The spin of six strongly repelling electrons on a seven-site cluster with 12 bonds

The seven sites have one orbital each, and the 12 bonds are 1–2–3–4–5–6, 1–3, 1–6, 1–7, 2–6, 2–7, 3–5 and 3–6. The Hamiltonian is H = −t Σ hᵢⱼ + U Σ nᵢ↑nᵢ↓, where hᵢⱼ = Σσ (c†ᵢσ cⱼσ + h.c.) hops along a bond. Here t = 1, so energies are in units of t.

This finite Hubbard model holds six electrons, and E(S) is its lowest energy with total spin S. Which spin does the ground state have at large U, and from which U on can that be proved?

Each U that suffices for the proof is rounded up, as are bounds marked ≤. Ratios come from the printed numbers.

The one-electron levels are −3.72170, −1.51266, 0, 0.69020, 1, 1.54416 and 2. The fully polarized state fills the lowest six, for an energy of −2.0000 at any U. There is one hole, and the product of the matrix elements −t is negative around the loop through sites 1, 2 and 3, so Nagaoka's sign condition fails. Let T be the hopping, P project on states with no doubly occupied site, and Q = 1 − P. At U = ∞ only PTP is left.

S | multiplets in P | in Q | lowest of T | lowest of PTP
0 | 35 | 455 | −10.4687 | −2.80085
1 | 63 | 525 | −9.7785 | −2.77731
2 | 35 | 105 | −7.2659 | −2.63787
3 | 7 | 0 | −2.0000 | −2.00000

The singlet wins at U = ∞, and since that state feels no repulsion, its energy E* ≈ −2.80085 is an upper bound at every U. For another spin, let γ be the height of PTP above E*, and κ the depth of T below E*, so that Q(H − E*)Q ≥ U − κ. With B = QTP, the Schur complement shows that this spin lies above E* once U > κ + ‖B(PTP − E*)⁻¹B†‖, and more crudely once U > κ + ‖B‖²/γ. For S = 1 the crude value is about 6.9777 + 22.21/0.02354. Keeping all of QHQ gives the exact U at which the spin passes E*. Each value is rounded up and verified (0.2 s in all), and covers every larger U. S = 3 has no states in Q, and stays above E*.

S | κ | γ | ‖B‖² | U that suffices: crude | with the resolvent | with all of QHQ
1 | 6.9777 | 0.02354 | 22.21 | 951 | 925 | 917
2 | 4.4651 | 0.16298 | 15.90 | 103 | 98.5 | 93

So the ground state is a singlet for every U ≥ 917. The crude test asks for 1.04 times that, and the resolvent for 1.01 times. The singlet's own energy is lower at finite U, and an upper bound found at one U holds for all smaller U. Using it in place of E* extends the proof a step at a time.

from U | E(0) ≤ | first other spin to reach it | proved down to U
917 | −2.8250 | 1 | 452
452 | −2.8498 | 1 | 297
297 | −2.8753 | 1 | 220
220 | −2.9013 | 1 | 174
174 | −2.9277 | 1 | 143
143 | −2.9550 | 1 | 121
121 | −2.9828 | 1 | 105
105 | −3.0103 | 1 | 91.8

Together these prove S = 0 for all U ≥ 91.8, where we stop. Uncertified values of E(S) − E*, for the spins that depend on U, are:

U | S = 0 | S = 1 | S = 2
10 | −1.939 | −1.875 | −1.183
20 | −1.048 | −0.997 | −0.562
50 | −0.435 | −0.400 | −0.137
100 | −0.220 | −0.190 | 0.011
200 | −0.110 | −0.084 | 0.087
500 | −0.044 | −0.020 | 0.132
1000 | −0.022 | 0.002 | 0.148

Other electron numbers N < 7 go the same way.

N | E* | other S | κ | γ | ‖B‖² | U with the resolvent | with all of QHQ
2 | −6.0062 (S = 0) | 1 | −0.7718 | 0.7718 | 0.00 | 0 | 0
3 | −6.6399 (S = 1/2) | 3/2 | −1.4055 | 1.4055 | 0.00 | 0 | 0
4 | −6.3763 (S = 0) | 1 | 2.5798 | 0.3637 | 17.46 | 47 | 40.7
4 | the same | 2 | −1.8321 | 1.8321 | 0.00 | 0 | 0
5 | −5.0701 (S = 1/2) | 3/2 | 3.1958 | 0.3168 | 17.17 | 54.8 | 48.6
5 | the same | 5/2 | −1.5259 | 1.5259 | 0.00 | 0 | 0